Free energy of the Ising ferromagnet on the diamond lattice

The infinite diamond lattice has sites A and B in each cell (x,y,z). The bonds are A–B, A–B(−1,0,0), A–B(0,−1,0), A–B(0,0,−1) and their translates, where a bare letter means cell 0. Each site has a spin + or −, and δᵢⱼ is 1 for equal spins and 0 otherwise. The Boltzmann weight has a factor 2^δᵢⱼ for each bond. Up to a shift of the energy's zero, that is H = −ΣJσᵢσⱼ with βJ = 0.347. Z sums these weights on a box of N sites with free boundaries. Bound p = lim (ln Z)/N, which is −βf per site.

Bounds are rounded outwards (lower ones down, upper ones up). Gaps and percentages come from the printed numbers.

Give the states +, − independent probabilities (1/10, 9/10) on every site. By Gibbs–Bogoliubov, p is at least any state's entropy plus its mean log weight, here 0.3251 + (41/25) ln 2, so p ≥ 1.4618.

Order the sites by z, then y, then x, then letter, and write the weight as a product of one factor W per site, which depends on that site and on a few earlier ones, its shield. Summing over the last site turns its W into a number R(shield), and so on backwards, so each site multiplies Z by between min R and max R. Moving a positive factor from some sites in one W to their translates in another leaves p unchanged, and can make R more even. Each site is numbered 0, and its shield 1, 2, … is the first k of its list, but always includes those before the semicolon, with which it interacts.
A: B(−1,0,0), B(0,−1,0), B(0,0,−1); B(1,−1,0), B(0,1,−1), B(1,0,−1), B(1,1,−1), B(2,−1,0), B(0,2,−1), B(−1,2,−1), B(−1,1,−1), B(2,0,−1)
B: A; B(1,−1,0), B(0,1,−1), B(1,0,−1), B(−1,0,0), B(1,1,−1), B(2,−1,0), B(0,2,−1), B(0,−1,0), B(−1,2,−1), B(−1,1,−1), B(2,0,−1)
Shield states are listed up to reversing all spins.

With nothing moved, only the sites that interact with site 0 matter.
A: W = 2^(δ₀₁ + δ₀₂ + δ₀₃), so R(+++) = 8 + 1 = 9, R(++−) = R(+−+) = R(+−−) = 4 + 2 = 6.
B: W = 2^δ₀₁, and R = 2 + 1 = 3 always.
Hence 6 × 3 ≤ e^(2p) ≤ 9 × 3, and 1.445 ≤ p ≤ 1.648.

At k = 3, move factors from 1,2 of A to 0,2 of B and 2,3 of A to 0,3 of B.
A: W = 2^(δ₀₁ + δ₀₂ + δ₀₃) · (9/11)^(δ₁₂ + δ₂₃), so R(+++) = 648/121 + 81/121 = 729/121, R(++−) = R(+−−) = 36/11 + 18/11 = 54/11, R(+−+) = 4 + 2 = 6.
B: W = 2^δ₀₁ · (11/9)^(δ₀₂ + δ₀₃), so R(+++) = 242/81 + 1 = 323/81, R(++−) = R(+−+) = 22/9 + 11/9 = 11/3, R(+−−) = 2 + 121/81 = 283/81.
Hence 54/11 × 283/81 ≤ e^(2p) ≤ 729/121 × 323/81, and 1.421 ≤ p ≤ 1.590.

At k = 4, move factors from 1,2 of A to 0,2 of B; 1,3 of A to 0,4 of B; 2,3 of A to 0,3 of B and 3,4 of B to 0,2 of B.
A: W = 2^(δ₀₁ + δ₀₂ + δ₀₃) · (9/11)^(δ₁₂ + δ₁₃ + δ₂₃), so R(++++) = R(+++−) = 4.3817 + 0.5477 ≈ 4.929, and otherwise R = 4.909.
B: W = 2^δ₀₁ · (11/9)^(δ₀₂ + δ₀₃ + δ₀₄) · (24/25)^(δ₀₂ − δ₃₄), so R(++++) = 3.6516 + 1.0417 ≈ 4.693, R(+++−) = R(++−+) = 2.868 + 1.222 = 4.090, R(++−−) = 2.4444 + 1.5561 ≈ 4.001, R(+−++) = 3.112 + 1.222 = 4.334, R(+−+−) = R(+−−+) = 2.4444 + 1.4341 ≈ 3.879, R(+−−−) = 2.083 + 1.826 = 3.909.
Hence, rounding outwards, 4.909 × 3.878 ≤ e^(2p) ≤ 4.930 × 4.694, and 1.473 ≤ p ≤ 1.571.

Next, arbitrary moved factors are optimized for each side separately, the lower one by a local search. The upper bound is then the Markov entropy decomposition, which replaces the entropy per site by that of a site given its shield. Gaps are relative to Δ = p − 1.3863, the gain over uniformly random states, which is 0.123 at the midpoint of the best bounds.
k | shield states | p ≥ | p ≤ | gap/Δ | time
1 | 5 | 1.480 | 1.648 | 137% | 0.1 s
2 | 6 | 1.483 | 1.590 | 87% | 0.1 s
3 | 8 | 1.486 | 1.590 | 85% | 0.1 s
4 | 16 | 1.492 | 1.545 | 43% | 0.1 s
6 | 64 | 1.496 | 1.533 | 30% | 0.2 s
8 | 256 | 1.497 | 1.533 | 29% | 0.5 s
10 | 1,024 | 1.499 | 1.524 | 20% | 4 s
12 | 4,096 | 1.502 | 1.516 | 11% | 13 s

Adding B(1,−1,0) for A and B(1,0,−1) for B at k = 4 divides the gap by 2.0, while adding B(0,1,−1) for B at k = 3 removes 2.8% of it. The Bethe approximation, 1.5041, is not excluded by the bounds. At k = 8, the upper bound is 1.648 with nothing moved, no better with one-site factors and 1.533 with pairs, as with all factors.

The local distribution that attains the k = 12 upper bound has, uncertified, ⟨δᵢⱼ⟩ = 0.719, against 0.820 in the product state. With the weight 2^(δᵢⱼ) changed to w^(δᵢⱼ), the bounds on p are these.
w | product state ≥ | k = 8 ≥ | k = 8 ≤
5/4 | 0.916 | 0.92855 | 0.92903
3/2 | 1.098 | 1.1378 | 1.1428
5/3 | 1.204 | 1.264 | 1.277
2 | 1.461 | 1.497 | 1.533
5/2 | 1.860 | 1.869 | 1.895
3 | 2.210 | 2.212 | 2.225
5 | 3.220 | 3.22060 | 3.22145